Proving the ground-state spin of a wheel with 7 spokes as a hopping varies

The eight sites have one orbital each, and the 14 bonds are 1–2–…–8, 1–7, 1–8, 2–8, 3–8, 4–8, 5–8 and 6–8. The Hamiltonian is H = −t Σ hᵢⱼ + U Σ nᵢ↑nᵢ↓, where hᵢⱼ = Σσ (c†ᵢσ cⱼσ + h.c.) hops along a bond. Here t = 1 and U = 4, so energies are in units of t.

Let H(λ) be this Hamiltonian with the hopping on 1–8, 2–8, 3–8, 4–8, 5–8, 6–8 and 7–8 multiplied by λ. E(S) is the finite model's lowest energy with 10 electrons and total spin S. Which spin is lowest at each point of 0.4 ≤ λ ≤ 1?

Lower bounds are rounded down, intervals where the spin is proved are rounded inwards, and those that contain a crossing outwards. Percentages come from the printed intervals.

Values on a grid prove nothing in between, but each E is a minimum of functions linear in λ, and so is concave. It therefore lies above the chord through any two lower bounds, between their points, and below the straight line ⟨H(λ)⟩ of any one trial state, whose slope is that state's hopping energy on the scaled bonds per unit λ. The lower bounds below come from verified Cholesky factorizations (the numbers of multiplets are 1176 for S = 0 and 1512 for S = 1; 6.5 s in all), and the lines from the lowest state at each point, rounded upwards.

λ | E(0) ≥ | line above E(0) | E(1) ≥ | line above E(1) | other spins ≥
0.4 | 2.2699 | 2.7552 − 1.2131λ | 2.1673 | 2.8124 − 1.6124λ | 2.7641
0.6 | 1.9823 | 2.9695 − 1.6451λ | 1.7982 | 3.031 − 2.0545λ | 2.3755
0.75 | 1.5342 | 4.7727 − 4.3179λ | 1.4689 | 3.2205 − 2.3353λ | 2.0468
0.785 | 1.3818 | 4.8261 − 4.3874λ | 1.3860 | 3.2732 − 2.4039λ | 1.9668
1 | 0.4039 | 5.0818 − 4.6777λ | 0.8148 | 3.7758 − 2.9608λ | 1.4541

The lines above E(0) from λ = 0.785 and 1 meet at λ ≈ 0.880813, at a height of 0.9616. The nearest rival chord, under E(1), is at 1.1314 there and clears both ends too, so S = 0 on that whole interval. Between λ = 0.75 and 0.785, the chord under E(0) minus the line 3.2205 − 2.3353λ above E(1) goes from 0.065175 to −0.0054895, which gives S = 1 from 0.75 up to 0.782. Between λ = 1 and 0.785, the chord under E(1) minus the line 5.0818 − 4.6777λ above E(0) goes from 0.4107 to −0.0238055, which gives S = 0 from 1 down to 0.797. The points were chosen one at a time, each near the middle of a long stretch that was still open. Using every interval's chords and the lines from its two ends, they decide this much:

point added | proved | share of the range left open
0.4 and 1 | S = 1 on (0.4, 0.468); S = 0 on (0.831, 1) | 61%
0.6 | S = 1 on (0.4, 0.697); S = 0 on (0.815, 1) | 20%
0.75 | S = 1 on (0.4, 0.779); S = 0 on (0.789, 1) | 1.7%
0.785 | S = 1 on (0.4, 0.78277); S = 0 on (0.78302, 1) | 0.042%

The triplet and the singlet cross somewhere in 0.78277 ≤ λ ≤ 0.78302. At λ = 0.785 their lines' slopes are −2.4039 and −4.3874, so raising λ favours the singlet.